Weighted clusters for the spin-1/2 XXZ model on the lonsdaleite lattice, J = (1, 1), Δ = −0.5

Spins 1/2 sit on the infinite lonsdaleite lattice (hexagonal diamond). Its 3D cell has four sites (A1 to A4), and A2(−1,0,0) is A2 shifted by (−1,0,0) cells. Each cell's eight bonds form two symmetry classes:
class 1, J₁ = 1: A1–A2, A1–A2(−1,0,0), A1–A2(0,1,0), A3–A4, A3–A4(−1,0,0), A3–A4(0,1,0) (making sheets)
class 2, J₂ = 1: A1–A3, A2–A4(0,0,−1) (making dimers)
H = Σ J (SˣᵢSˣⱼ + SʸᵢSʸⱼ + Δ SᶻᵢSᶻⱼ) counts each bond once, with Δ = −0.5 and ħ = 1. Bound the ground-state energy per site, e.

Bounds are rounded outwards (lower ones down, upper ones up), and a tiny safety margin can shift even round values. Unless stated otherwise, gaps and percentages come from the printed numbers.

Let t₁, t₂ be the means of ⟨SˣSˣ + SʸSʸ⟩ over each class and z₁, z₂ those of ⟨SᶻSᶻ⟩ over each class. Then e = 1.5 t₁ + 0.5 t₂ − 0.75 z₁ − 0.25 z₂. One bond splits by its total Sᶻ, with levels −0.375, 0.625, −0.125. Term by term, e ≥ −2 × 0.375 = −0.7500.

Any state bounds e from above. These repeat a unit along the given cell vectors, perhaps with commuting or disjoint gates on top, so that interval arithmetic can evaluate them on the infinite lattice.
optimized unit | repeated by | e ≤
four unentangled spins | (1,0,0) (0,1,0) (0,0,1) | −0.5 + 10⁻⁶
four spins with 8 commuting gates exp(−iθSᶻSᶻ), one a bond, in local axes | (1,0,0) (0,1,0) (0,0,1) | −0.5102
one 16-site cluster | (2,2,0) (1,0,1) (1,0,−1) | −0.5071
one 12-site cluster joined by three 4-site gates | (2,1,0) (1,2,0) (0,0,1) | −0.5111

For Anderson's cluster bound, spread one cell's total couplings, 6 for t₁, 2 for t₂, −3 for z₁ and −1 for z₂, over the matching terms in a cluster, to make an operator W. Averaged over its symmetry copies, ⟨W⟩ = 4e in the ground state, so e ≥ λ/4 for its lowest eigenvalue λ. The weights can be tuned, and other terms added with weights that cancel over equivalent places, since neither changes that average. These are six of 44 clusters tried with tuned weights, each the best trade-off of bound and simplicity in its size range, except V, picked as a weaker contrast:
I, A1 with its four neighbours: A1, A3, A2, A2(−1,0,0), A2(0,1,0)
II, a class-2 bond with five of its six neighbours: A1, A3, A2(−1,0,0), A2(0,1,0), A4(−1,0,0), A4(0,1,0), A4
III, a class-1 bond with its six neighbours and one further site: A1, A2, A3, A1(1,0,0), A1(0,−1,0), A4(0,0,−1), A2(−1,0,0), A2(0,1,0), A3(0,0,−1)
IV, a class-2 bond with its six neighbours and four further sites: A1, A3, A2, A2(−1,0,0), A2(0,1,0), A4, A4(−1,0,0), A4(0,1,0), A1(1,1,0), A1(−1,−1,0), A3(1,1,0), A3(−1,−1,0)
V, a hexagon with four of its twelve neighbours and two further sites: A1, A2, A1(1,0,0), A3(1,0,0), A4, A3, A2(0,1,0), A4(0,1,0), A2(1,1,0), A4(1,1,0), A1(1,1,0), A3(1,1,0)
VI, a class-1 bond with its six neighbours and six further sites: A1, A2, A3, A4(0,0,−1), A4, A3(0,0,−1), A1(1,0,0), A1(0,−1,0), A2(−1,0,0), A2(0,1,0), A3(1,0,0), A3(0,−1,0), A4(−1,0,−1), A4(0,1,−1)

The table has certified lower bounds on e, with the number of free weights in brackets. The gap is from a row's best bound to the best trial state's energy, relative to that energy's magnitude, 0.5111.
cluster | sites | bonds by class | equal weights | tuned weights | added pair terms | added four-site terms | gap | seconds
I | 5 | 3+1 | −0.5531 | none free | none free | none free | 8.2% | <0.1
II | 7 | 5+1 | −0.5441 | −0.5434 (4) | −0.5418 (14) | −0.5417 (117) | 6.0% | 0.3
III | 9 | 6+2 | −0.5457 | −0.5352 (8) | −0.5327 (26) | not run | 4.2% | 0.5
IV | 12 | 10+3 | −0.5424 | −0.5326 (6) | −0.5290 (18) | not run | 3.5% | 3
V | 12 | 12+3 | −0.5375 | none free | −0.5354 (2) | −0.5354 (12) | 4.8% | 1
VI | 14 | 11+6 | −0.5373 | −0.5303 (8) | −0.5264 (28) | not run | 3.0% | 7
On VI, tuned weights close 27% of the gap from −0.5373 and added pair terms 15%. The 9 sites of III beat the 12 of V by 0.0027.

Number the sites of IV from 1 to 12. Each row's terms share its weight evenly.
for | terms | equal weight | mean in a ground state of that W | tuned weight
t₁ | 1–3, 2–6 | 1.2 | −0.309 | 0.7
t₁ | 1–4, 1–5, 2–7, 2–8 | 2.4 | −0.277 | 3.9
t₁ | 4–10, 5–9, 7–12, 8–11 | 2.4 | −0.316 | 1.4
t₂ | 1–2 | 2/3 | −0.267 | 2.2
t₂ | 9–11, 10–12 | 4/3 | −0.322 | −0.2
z₁ | 1–3, 2–6 | −0.6 | −0.060 | 0.2
z₁ | 1–4, 1–5, 2–7, 2–8 | −1.2 | −0.038 | −2
z₁ | 4–10, 5–9, 7–12, 8–11 | −1.2 | −0.073 | −1.2
z₂ | 1–2 | −1/3 | −0.028 | −1.3
z₂ | 9–11, 10–12 | −2/3 | −0.079 | 0.3
Equal weights let t₁ be −0.316 on 4–10 but −0.277 on the equivalent 1–4. Tuning gives these two terms the weights 0.35 and 0.98, and both means become −0.284 in a mixture of the tuned W's lowest states. For total Sᶻ = 0, 1, 2, 3, 4, W's lowest levels are −2.1310, −2.1149, −2.0660, −1.9780, −1.8328, and no other sector goes below the least of them. With these rounded weights, interval Cholesky factorization proves W ≥ −2.1310, so e ≥ −0.5328. The table's −0.5326 comes from a separate certificate, with the weights tuned to seven decimals.

That optimum still tells apart operators that the lattice makes equivalent. Added terms equalize the sets (a) and (b) in turn, each the best of up to four tried, using four of the twelve further free weights.
set | added terms | mean just before its turn | weight
(a) | SˣSˣ + SʸSʸ on 1–9, 1–10, 2–11, 2–12 | 0.251 | −2.09
(a) | SˣSˣ + SʸSʸ on 3–4, 3–5, 6–7, 6–8 | 0.277 | 1.37
(a) | SˣSˣ + SʸSʸ on 4–5, 7–8 | 0.277 | 0.72
(b) | Sᶻ₁Sᶻ₉, Sᶻ₂Sᶻ₁₁, Sᶻ₁Sᶻ₁₀, Sᶻ₂Sᶻ₁₂ | −0.019 | −1.47
(b) | Sᶻ₃Sᶻ₅, Sᶻ₃Sᶻ₄, Sᶻ₆Sᶻ₈, Sᶻ₆Sᶻ₇ | −0.015 | 0.97
(b) | Sᶻ₄Sᶻ₅, Sᶻ₇Sᶻ₈ | −0.015 | 0.5
The ten earlier weights are now 1.93, 4.19, −0.12, 2.28, −0.28, −0.92, −2.22, 0.14, −1.36, 0.36. With this rounding, W ≥ −2.1158, so e ≥ −0.5290, a gain of 0.0038. With unrounded weights, the two steps bring 76% and 24% of the gain.

The best lower bound is the table's entry for VI with added pair terms, whose certificate isn't printed. So −0.5264 ≤ e ≤ −0.5111, which is 0.0111 to 0.0264 below the unentangled state's −0.5. Quantum Monte Carlo on 1024 sites at temperature 1/40 gives an uncertified −0.5129 ± 0.0002, 88% of the way from the lower bound to the upper.
uncertified mean | optimum of cluster VI | best trial state | difference × coefficient in e
t₁ | −0.2815 | −0.2661 | 0.0231
t₂ | −0.2747 | −0.2669 | 0.0039
z₁ | −0.0342 | −0.0213 | −0.0097
z₂ | −0.0304 | −0.0219 | −0.0021
The last column adds up to 0.0152, which differs from cluster VI's gap of 0.0153 owing to rounding.

Retuning cluster IV, without added terms, at other values of Δ gives these bounds, beside its uncertified means:
Δ | e ≥ | t₁ | t₂ | z₁ | z₂
−1.1 | −0.5501 | 0.00 | 0.00 | 0.25 | 0.25
−0.9 | −0.5050 | −0.28 | −0.28 | −0.03 | −0.03
−0.7 | −0.5174 | −0.28 | −0.29 | −0.03 | −0.04
−0.3 | −0.5504 | −0.29 | −0.30 | −0.04 | −0.06
−0.1 | −0.5707 | −0.29 | −0.30 | −0.05 | −0.07
0.3 | −0.6183 | −0.29 | −0.30 | −0.06 | −0.08
Used as a trial state at another Δ, the original ground state has energy e + (1.5 z₁ + 0.5 z₂)(Δ + 0.5), which can't be below that row's bound. Since e ≤ −0.5111, Δ = 0.3 gives 1.5 z₁ + 0.5 z₂ ≥ (−0.6183 + 0.5111)/0.8 ≥ −0.134 and Δ = −0.9 gives 1.5 z₁ + 0.5 z₂ ≤ (−0.5050 + 0.5111)/(−0.4) ≤ −0.015.